The lowest energy per electron in the attractive Hubbard model on the triangular lattice

Spin-½ electrons move on an infinite two-dimensional lattice. The bond vectors, in the lattice basis, are (1,0), (0,1), (1,1). Each site has six bonds.

  H = −Σ_bonds t T_ij + Σ_sites U d_i,

with T_ij = Σ_σ (c†_iσ c_jσ + h.c.), n_i = n_i↑ + n_i↓ and d_i = n_i↑ n_i↓. Here t = 1 and U = −1. What is the least x = x_c for which H + xN ≥ 0 at every electron number N? Then −x_c is the infimum of the energy per electron.

Bounds are rounded outwards (lower ones down, upper ones up), and Lanczos's values of Δ up. Percentages come from the printed bounds.

A lower bound on x_c. A pair of energy Δ shows that x_c ≥ −Δ/2. The one-electron band is ε = −2 cos k₁ − 2 cos k₂ − 2 cos(k₁ + k₂). Apply c†_i↑ c†_i↓, summed over the cells R with phase exp(ik·R) at k = (0, 0), to the empty lattice. Lanczos's recursion from this state has the diagonal elements −1, −4, −3.2, −1884/655, ≈−2.8759 and squared couplings 24, 20, 20.96, ≈21.368. Numbers marked ≈ are rounded from exact fractions, which the later steps use. Two vectors give Δ = −2.5 − √(2.25 + 24) ≤ −7.6234, and further ones −9.7760, −10.6681 and −11.1201.
A larger basis has every configuration, up to translation, that H reaches in a few steps from a pair within one site. With 127 of them, the lowest Δ is about −11.595 at k = (0, 0), −9.338 at (0, π/2), −4.105 at (0, π), −10.563 at (π/3, −π/3), −7.744 at (2π/3, −2π/3), −3.019 at (2π/3, 2π/3) and −5.492 at (π, π/2). At k = (0, 0) the proved bounds are:
steps | configurations | x_c is at least
1 | 7 | 3.8117
2 | 19 | 4.9476
3 | 37 | 5.3927
4 | 61 | 5.6069
6 | 127 | 5.7976
9 | 271 | 5.9004
12 | 469 | 5.9410
One electron at k = (0, 0) has energy at most −6.0000, so x_c ≥ 6, which is better.

An upper bound. Spread the terms of one cell of H + xN over equivalent places in a cluster operator h. The whole is then a positive sum of symmetric copies of h, so if the empty state is lowest in each, it is an exact ground state. The table has the least x for which this was proved, with each type of term's total shared equally and with the shares optimized. Sites are named by position, so 10 is the site at (1,0).
row | sites | bonds | equal weights | optimized | excess over 6 | seconds
(a) | 00 01 | 1 | 6.256 | 6.256 | 4.3% | <0.1
(b) | 00 01 11 | 3 | 6.173 | 6.173 | 2.9% | <0.1
(c) | 00 01 10 11 | 5 | 6.287 | 6.132 | 2.2% | <0.1
(d) | 00 01 02 11 12 | 7 | 6.409 | 6.106 | 1.8% | 0.1
(e) | 00 01 02 11 12 22 | 9 | 6.578 | 6.089 | 1.5% | 0.2
(f) | 00 01 10 11 12 21 | 9 | 6.553 | 6.089 | 1.5% | 0.3
(g) | 00 01 10 11 12 21 22 | 12 | 6.474 | 6.077 | 1.3% | 0.8

Row (a), with sites numbered from 1 as listed, has bonds 12. At x = 6.26, take
  h = −3 T_12 − (d_1 + d_2)/2 + 6.26(n_1 + n_2)/2.
With 1, 2, … electrons the lowest levels are all positive: about 0.13, 0.005, 5.89, 11.52. So x_c ≤ 6.26. The table's 6.256 has a separate certificate, not shown, with less rounded coefficients.

Row (b) has bonds 12 13 23. At x = 6.18, take
  h = −3(T_12 + T_13 + T_23)/3 − (d_1 + d_2 + d_3)/3 + 6.18(n_1 + n_2 + n_3)/3.
The levels are all positive: about 0.06, 0.005, 2.95, 5.68, 8.63, 11.36. So x_c ≤ 6.18. The table's 6.173 has a separate certificate.

Row (c) has bonds 12 13 14 24 34. At x = 6.14, take
  h = −2.035(T_12 + T_13 + T_24 + T_34)/4 − 0.965 T_14 − 0.747(d_1 + d_4)/2 − 0.253(d_2 + d_3)/2 + 4.099(n_1 + n_4)/2 + 2.041(n_2 + n_3)/2.
The levels are all positive: about 0.03, 0.004, 0.99, 1.92, 3.89, 5.80, 8.64, 11.28. So x_c ≤ 6.14. The table's 6.132 has a separate certificate.

Row (d) has bonds 12 14 23 24 25 35 45. At x = 6.11, take
  h = −1.298(T_12 + T_23)/2 − 0.113(T_14 + T_35)/2 − 1.458(T_24 + T_25)/2 − 0.131 T_45 − 0.179(d_1 + d_3)/2 − 0.551 d_2 − 0.27(d_4 + d_5)/2 + 1.409(n_1 + n_3)/2 + 2.851 n_2 + 1.85(n_4 + n_5)/2.
The levels are all positive: about 0.02, 0.002, 0.68, 1.31, 2.07, 2.80, 3.80, 4.74, 8.15, 11.22. So x_c ≤ 6.11. The table's 6.106 has a separate certificate.

Row (g) is best, and equal weights reach only 6.173. Result: 6 ≤ x_c ≤ 6.077. So no larger complex can lie more than 0.077 per electron below the best of the trial states. The upper bound comes from row (g), by a separate certificate that is not shown.